Quantum bond vibrations in a C₁₇H₁₃ skeleton with three seven-membered rings

In a Su–Schrieffer–Heeger model without Coulomb terms, 17 π electrons in all, each of spin ½, move on 17 carbon atoms, bonded along 1–2–3–4–5–6–7–1, 3–12–11–10–9–8–4, 8–17–16–15–14–13–9. The one-electron matrix h has −t on each of the 19 bonds, and each t is the coordinate of its own untruncated oscillator, with the potential (t − 1)²/κ and the quantum ω. In units of an unstrained bond's hopping, κ = 0.5 and ω = 0.2. Enclose the ground energy E, counted from the free oscillators' zero-point energy.

Bounds are rounded outwards (lower ones down, upper ones up), and both terms of a bond's energy are rounded so as to lower it. The tables' gaps come from the printed numbers.

At t = 1, det(x + h) = (x⁸ + x⁷ − 8x⁶ − 6x⁵ + 19x⁴ + 10x³ − 13x² − 6x + 1)(x⁹ − x⁸ − 10x⁷ + 8x⁶ + 33x⁵ − 20x⁴ − 41x³ + 14x² + 15x + 2). The occupied Hückel levels are −2.401, −1.992, −1.673, −1.493, −1.427, −1.094, −1.069, −0.133, 0.175, the last singly, which before rounding give −22.391. A Lewis structure that doubles 1–7, 3–12, 4–8, 5–6, 9–13, 10–11, 14–15, 16–17, at t = 1.5, gives E ≤ −8·2.5 = −20.

At any geometry the electrons' energy is at least −tr|X|, with X = h − μ, and tr|X| ≤ tr(A + XA⁻¹X)/2 for every matrix A > 0. That is quadratic in the t's, so H lies above a set of softened harmonic oscillators. For μ = 0 and a diagonal A, each atom adds −A/2. A bond gains −ct², with c the mean of 1/A on its two atoms, and its ground energy is −c/(1 − κc) + (ω/2)(√(1 − κc) − 1).
A = 2, as in McClelland's bound, gives E ≥ −17·1 − 19(0.6667 + 0.0134) = −29.9219. Better, take A = 1.9 on the 13 atoms with two bonds and 2.3 on the four atoms with three bonds:
ten bonds of type 2–2: c = 10/19, 1 − κc = 14/19, energy −0.7143 − 0.0142
six bonds of type 2–3: c = 210/437, 1 − κc = 332/437, energy −0.6326 − 0.0129
three bonds of type 3–3: c = 10/23, 1 − κc = 18/23, energy −0.5556 − 0.0116
So E ≥ −(13·1.9 + 4·2.3)/2 − 10·0.7285 − 6·0.6455 − 3·0.5672 = −29.8096.

From above, relaxing the bonds to t = 1 + κp, with p the bond order, moves the levels to −3.06, −2.58, −2.20, −1.95, −1.85, −1.43, −1.40, −0.18, 0.21, at an elastic cost of 3.349. From the unrounded levels, that determinant gives E ≤ −25.736, and mixing in states with one phonon and one electron–hole pair gives E ≤ −25.847 (20 ms). The tables give upper minus lower bound relative to the upper bound's gain over Hückel, here 3.456. The choice A = |X|, with μ at the Fermi level, makes the inequality exact at one geometry, but here μ lies on the half-filled level, so |X| is singular. The first two rows are worked above, and the last bound is a separate certificate with a full matrix A.
A | E ≥ | gap
a number | −29.9219 | 118%
by number of bonds | −29.8096 | 115%
optimized (10 ms) | −26.436 | 17%

The optimized A leaves frequencies of 0.56 to 0.88 times ω. Against the determinant it loses 0.700, 26% of that in the potential's minimum and 74% in zero-point energy, while the phonon admixture gains 0.111. Uncertified:
bonds | relaxed t | mean t in the lower bound
1–2, 13–14 | 1.32 | 1.33
1–7, 14–15 | 1.32 | 1.30
2–3, 9–13 | 1.29 | 1.27
3–4, 8–9 | 1.20 | 1.21
3–12, 9–10 | 1.29 | 1.28
4–5, 8–17 | 1.30 | 1.30
4–8 | 1.25 | 1.24
5–6, 16–17 | 1.32 | 1.31
6–7, 15–16 | 1.31 | 1.31
10–11, 11–12 | 1.32 | 1.32

one change | range of relaxed t | E ≥, optimized A | E ≤ | gap
ω = 0.03 | as above | −25.929 | −25.755 | 5.2%
ω = 0.3 | as above | −26.684 | −25.892 | 23%
ω = 0.5 | as above | −27.135 | −25.969 | 33%
ω = 1 | as above | −28.125 | −26.115 | 54%
κ = 0.1 | 1.04 to 1.07 | −23.269 | −23.087 | 26%
κ = 0.2 | 1.08 to 1.13 | −24.078 | −23.780 | 21%
κ = 0.3 | 1.12 to 1.19 | −24.872 | −24.471 | 19%
κ = 1.2 | 1.39 to 1.99 | −31.833 | −30.646 | 14%
κ = 1.5 | 1.43 to 2.29 | −34.159 | −32.785 | 13%